Critical couplings of the tail 1/r⁴ − 1/r⁶ outside a hard core, from Birman–Schwinger traces

In the continuum in three dimensions, H = −∇² − g v(r) (ħ = 1, mass ½), with v(r) = 1/r⁴ − 1/r⁶ outside a hard core at r = 1, where the wavefunction vanishes. Bound states with ℓ = 0 appear at couplings g₁ < g₂ < …. Bound the first two from the sums Tₙ = Σⱼ gⱼ⁻ⁿ, then repeat for ℓ = 1 and for ℓ = 2.

Bounds are rounded outwards (lower ones down, upper ones up). Percentages come from the printed numbers.

At zero energy the decaying radial function is f/r, with f″ = −g v f and f(∞) = 1. It fits the core when the Jost function D(g) = f(1) vanishes. In f = Σ(−g)ⁿfₙ, with f₀ = 1, the step from v fₙ to fₙ₊₁ turns r^(−p) into r^(2−p)/((p − 2)(p − 1)). With D = Σ(−g)ⁿdₙ:

v f₀ = 1/r⁴ − 1/r⁶
f₁ = 1/(6r²) − 1/(20r⁴)
d₁ = 1/6 − 1/20 = 7/60 ≈ 0.1166667
v f₁ = 1/(6r⁶) − 13/(60r⁸) + 1/(20r¹⁰)
f₂ = 1/(120r⁴) − 13/(2520r⁶) + 1/(1440r⁸)
d₂ = 1/120 − 13/2520 + 1/1440 = 13/3360 ≈ 0.003869048
v f₂ = 1/(120r⁸) − 17/(1260r¹⁰) + 59/(10080r¹²) − 1/(1440r¹⁴)
f₃ = 1/(5040r⁶) − 17/(90720r⁸) + 59/(1108800r¹⁰) − 1/(224640r¹²)
d₃ = 1/5040 − 17/90720 + 59/1108800 − 1/224640 = 15511/259459200 ≈ 0.00005978204
d₄ ≈ 5.325313×10⁻⁷, d₅ ≈ 3.082247×10⁻⁹, d₆ ≈ 1.251630×10⁻¹¹

Decimals are shown rounded, and later steps use unrounded values. D is the determinant Π(1 − g/gⱼ) of a positive kernel, so T₁ = d₁, T₂ = d₁T₁ − 2d₂, and so on by Newton's identities:

T₂ = 49/3600 − 13/1680 = 37/6300 ≈ 0.005873016
T₃ = 37/54000 − 13/28800 + 15511/86486400 = 1861/4504500 ≈ 0.0004131424
T₄ ≈ 0.00004819995 − 0.00002272298 + 6.974571×10⁻⁶ − 2.130125×10⁻⁶ ≈ 0.00003032142
T₅ ≈ 2.243414×10⁻⁶, T₆ ≈ 1.662721×10⁻⁷

Positivity means Tₙ^(−1/n) < g₁ < Tₙ₋₁/Tₙ. By Bonferroni's inequalities, the first zero of D cut off at order n is a lower bound for odd n and an upper one for even n. A validated node count gives 13.4857166 < g₁ < 13.4857167, and brackets give each printed bound's relative error, from the middle of that interval.

n | Tₙ^(−1/n) | Tₙ₋₁/Tₙ | zero at order n
1 | 8.5 (37%) | none | 8.5 (37%)
2 | 13.04 (3.3%) | 19.9 (48%) | none
3 | 13.426 (0.44%) | 14.22 (5.4%) | 13.12 (2.7%)
4 | 13.4760 (0.072%) | 13.63 (1.1%) | 13.519 (0.25%)
5 | 13.4839 (0.013%) | 13.516 (0.22%) | 13.4839 (0.013%)
6 | 13.48538 (0.0025%) | 13.4925 (0.050%) | 13.485791 (0.00055%)

Four traces also define a 2×2 Ritz problem, (T₁ − gT₂)(T₃ − gT₄) = (T₂ − gT₃)², or g² − 150.3221g + 1854.512 = 0. Its roots G₁ ≈ 13.5601 and G₂ ≈ 136.76 give g₁ ≤ 13.561, 1.9 times closer than T₃/T₄, and g₂ ≤ 136.8. Taking G₂⁻⁴ ≈ 2.86×10⁻⁹ out of T₄ raises that trace's bound from 13.47605 to g₁ ≥ 13.47636, which removes 3.2% of its error. Taking G₁⁻² ≈ 0.0054384 out of T₂ gives g₂ ≥ 47.9, which is 19% below the node count's g₂ ≈ 58.811.

For ℓ = 1, the divisor is (p − 2)(p + 1):
v f₀ = 1/r⁴ − 1/r⁶
f₁ = 1/(10r²) − 1/(28r⁴)
d₁ = 1/10 − 1/28 = 9/140 ≈ 0.06428571
v f₁ = 1/(10r⁶) − 19/(140r⁸) + 1/(28r¹⁰)
f₂ = 1/(280r⁴) − 19/(7560r⁶) + 1/(2464r⁸)
d₂ = 1/280 − 19/7560 + 1/2464 = 487/332640 ≈ 0.001464045
v f₂ = 1/(280r⁸) − 23/(3780r¹⁰) + 971/(332640r¹²) − 1/(2464r¹⁴)
f₃ = 1/(15120r⁶) − 23/(332640r⁸) + 971/(43243200r¹⁰) − 1/(443520r¹²)
d₃ = 1/15120 − 23/332640 + 971/43243200 − 1/443520 = 1487/86486400 ≈ 0.00001719345
d₄ ≈ 1.234132×10⁻⁷
T₂ = 81/19600 − 487/166320 = 1753/1455300 ≈ 0.001204563
T₃ = 1753/22638000 − 487/5174400 + 1487/28828800 = 7703/220720500 ≈ 0.00003489934
T₄ ≈ 2.2435291×10⁻⁶ − 1.7635342×10⁻⁶ + 1.1052935×10⁻⁶ − 4.936530×10⁻⁷ ≈ 1.091635×10⁻⁶
Then g² − 290.1457g + 8172.446 = 0, so 30.93 ≤ g₁ ≤ 31.62 and, from T₂, 70.0 ≤ g₂ ≤ 259.

For ℓ = 2, the divisor is (p − 2)(p + 3):
v f₀ = 1/r⁴ − 1/r⁶
f₁ = 1/(14r²) − 1/(36r⁴)
d₁ = 1/14 − 1/36 = 11/252 ≈ 0.04365079
v f₁ = 1/(14r⁶) − 25/(252r⁸) + 1/(36r¹⁰)
f₂ = 1/(504r⁴) − 25/(16632r⁶) + 1/(3744r⁸)
d₂ = 1/504 − 25/16632 + 1/3744 = 647/864864 ≈ 0.0007480945
d₃ = 2383/339292800, d₄ ≈ 4.193154×10⁻⁸
T₂ = 121/63504 − 647/432432 = 929/2270268 ≈ 0.0004092028
T₃ = 929/52009776 − 647/19813248 + 2383/113097600 ≈ 6.277405×10⁻⁶
T₄ ≈ 2.7401370×10⁻⁷ − 3.0612236×10⁻⁷ + 3.0657839×10⁻⁷ − 1.6772617×10⁻⁷ ≈ 1.067436×10⁻⁷
Then g² − 489.1744g + 24933.99 = 0, so 55.32 ≤ g₁ ≤ 57.9 and, from T₃, 96 ≤ g₂ ≤ 432.

In these two cases node counts give g₁ ≈ 31.042 and 55.786, and g₂ ≈ 92.539 and 133.52, so g₂/g₁ goes from 4.36 to 2.98 and 2.39. Bargmann's 1/T₁ now falls short of g₁ by 50% and 59%, and T₂^(−1/2) by 7.2% and 11%. These intervals don't order the second ℓ = 0 level and the first ℓ = 2 level, which the node count puts at g ≈ 58.811 and 55.786.